Freezing one spin at a time: a lower bound for an 11-site piece of the triangular lattice in the Hubbard model

The sites, with one orbital each, lie on a triangular grid:

       1
 2   3   4       5
       6   7   8   9
        10  11

The 17 nearest-neighbour bonds are 2–3–4, 6–7–8–9, 10–11, 1–3, 1–4, 3–6, 4–6, 4–7, 5–8, 5–9, 6–10, 7–10, 7–11 and 8–11. The Hamiltonian is H = −t Σ hᵢⱼ + U Σ nᵢ↑nᵢ↓, where hᵢⱼ = Σσ (c†ᵢσ cⱼσ + h.c.) hops along a bond. Here t = 1 and U = 1, so energies are in units of t.

We bound E₀, the lowest energy of this finite lattice model with 10 electrons, from below using only 11×11 matrices.

Bounds are rounded outwards (lower ones down, upper ones up), unless marked “about”. Gaps and percentages come from the printed numbers.

The one-electron levels are −3.591, −2.400, −1.569, −0.361, −0.139, 0.444, 1, 1.123, 1.454, 2 and 2.039, so 10 free electrons close a shell below a gap of 0.583. Minimizing the one-body part and the interaction separately gives about −16.12. From above, the best determinant found gives −13.7563 and a Lanczos vector of spin 0 over 213,444 determinants gives E₀ ≤ −13.9253, a correlation energy of 0.1690.

Every multiplet has a state with five electrons of each spin. Write H = H↑ + H↓, where H↑ has the up spins' one-body terms and half of the interaction. The down electrons don't move in H↑ (a Falicov–Kimball model), so its minimum is found by freezing them on five sites, raising those by 0.5, and filling the lowest five levels. H↓ has the same minimum. There are 462 patterns, in 336 symmetry classes, and all were bounded in interval arithmetic in <0.01 s. These are the lowest eight and the highest two. A bond is cut if just one of its ends holds a frozen electron.

frozen on | equivalent patterns | bonds cut | moving electrons there | energy ≥
{4, 5, 7, 8, 10} | 2 | 10 | 1.55 | −7.2093
{4, 5, 7, 9, 10} | 1 | 10 | 1.59 | −7.2015
{3, 4, 5, 7, 10} | 2 | 12 | 1.56 | −7.1992
{3, 5, 7, 8, 10} | 2 | 12 | 1.59 | −7.1906
{3, 4, 7, 8, 10} | 1 | 12 | 1.59 | −7.1864
{3, 5, 7, 9, 10} | 1 | 12 | 1.63 | −7.1830
{5, 7, 8, 9, 10} | 1 | 6 | 1.68 | −7.1808
{3, 4, 5, 8, 10} | 2 | 13 | 1.61 | −7.1666
{2, 3, 4, 6, 11} | 1 | 8 | 2.39 | −6.8054
{2, 3, 6, 8, 11} | 1 | 10 | 2.40 | −6.8040

With {4, 5, 7, 8, 10} frozen, the filled levels are −3.317, −2.182, −1.332, −0.290 and −0.089, and the next is 0.815. Before rounding, the filled levels add up to the table's first energy, so E₀ ≥ 2×(−7.2093) = −14.4186. That closes 78% of the distance from −16.12 to the upper bound and leaves 292% of the correlation energy.

Nothing yet makes the frozen and the moving electrons share one density, as the two spins do at Sᶻ = 0 in any multiplet. Adding Σ wᵢ(nᵢ↑ − nᵢ↓) to H↑ and subtracting it from H↓ leaves H unchanged, and keeps the halves mirror images. A moving electron now pays wᵢ and a frozen one −wᵢ. The table gives mean densities per spin and site for the pattern above, each rounded on its own, and tuned values of w, with w₁ = 0.

equivalent sites | frozen | moving | trial state | w
1 | 0 | 0.63 | 0.48 | 0
2 | 0 | 0.74 | 0.63 | 0.15
3 | 0 | 0.44 | 0.47 | 0.05
4 | 1 | 0.32 | 0.44 | 0
5, 9 | 1/2 | 0.39 | 0.40 | −0.01
6 | 0 | 0.59 | 0.52 | 0.05
7 | 1 | 0.29 | 0.35 | −0.03
8 | 1 | 0.35 | 0.42 | 0
10 | 1 | 0.27 | 0.39 | −0.04
11 | 0 | 0.58 | 0.51 | 0.05

lowest patterns now | bonds cut | filled levels' sum ≥ | Σw over the pattern | energy ≥
{3, 4, 5, 7, 11} | 12 | −6.9471 | 0.06 | −7.0071
{3, 4, 5, 7, 8} | 11 | −6.9967 | 0.01 | −7.0067
{2, 3, 5, 7, 8} | 10 | −6.8461 | 0.16 | −7.0061
{2, 3, 5, 6, 8} | 9 | −6.7656 | 0.24 | −7.0056
{3, 4, 5, 10, 11} | 12 | −6.9552 | 0.05 | −7.0052
{2, 3, 5, 6, 7} | 10 | −6.7948 | 0.21 | −7.0048

So E₀ ≥ 2×(−7.0071) = −14.0142, and the gap shrinks by 82%, to 53% of the correlation energy. For other U and electron numbers N the same steps give:

U | N | a lowest pattern at w = 0 | bonds cut | E₀ ≥ | with tuned w | E₀ ≤ (determinant)
−4 | 10 | {1, 2, 5, 6, 11} | 12 | −29.487 | −28.888 | −27.032
0.5 | 10 | {4, 5, 7, 8, 10} | 10 | −15.229 | −15.001 | −14.932
2 | 10 | {4, 5, 7, 8, 10} | 10 | −13.000 | −12.446 | −11.462
4 | 10 | {4, 5, 7, 8, 10} | 10 | −10.799 | −10.316 | −8.131
8 | 10 | {4, 5, 7, 8, 10} | 10 | −8.136 | −7.964 | −5.338
16 | 10 | {1, 2, 5, 6, 11} | 12 | −6.334 | −6.035 | −3.631
1 | 4 | {2, 5} | 3 | −11.849 | −11.621 | −11.558
1 | 6 | {1, 2, 6} | 7 | −14.657 | −14.340 | −14.240
1 | 8 | {1, 5, 6, 10} | 9 | −14.817 | −14.627 | −14.351
1 | 12 | {3, 4, 5, 7, 8, 9} | 9 | −12.615 | −12.075 | −11.840
1 | 14 | {3, 4, 6, 7, 8, 10, 11} | 5 | −9.641 | −9.041 | −8.742
1 | 16 | {1, 3, 4, 6, 7, 8, 10, 11} | 3 | −5.822 | −5.184 | −4.964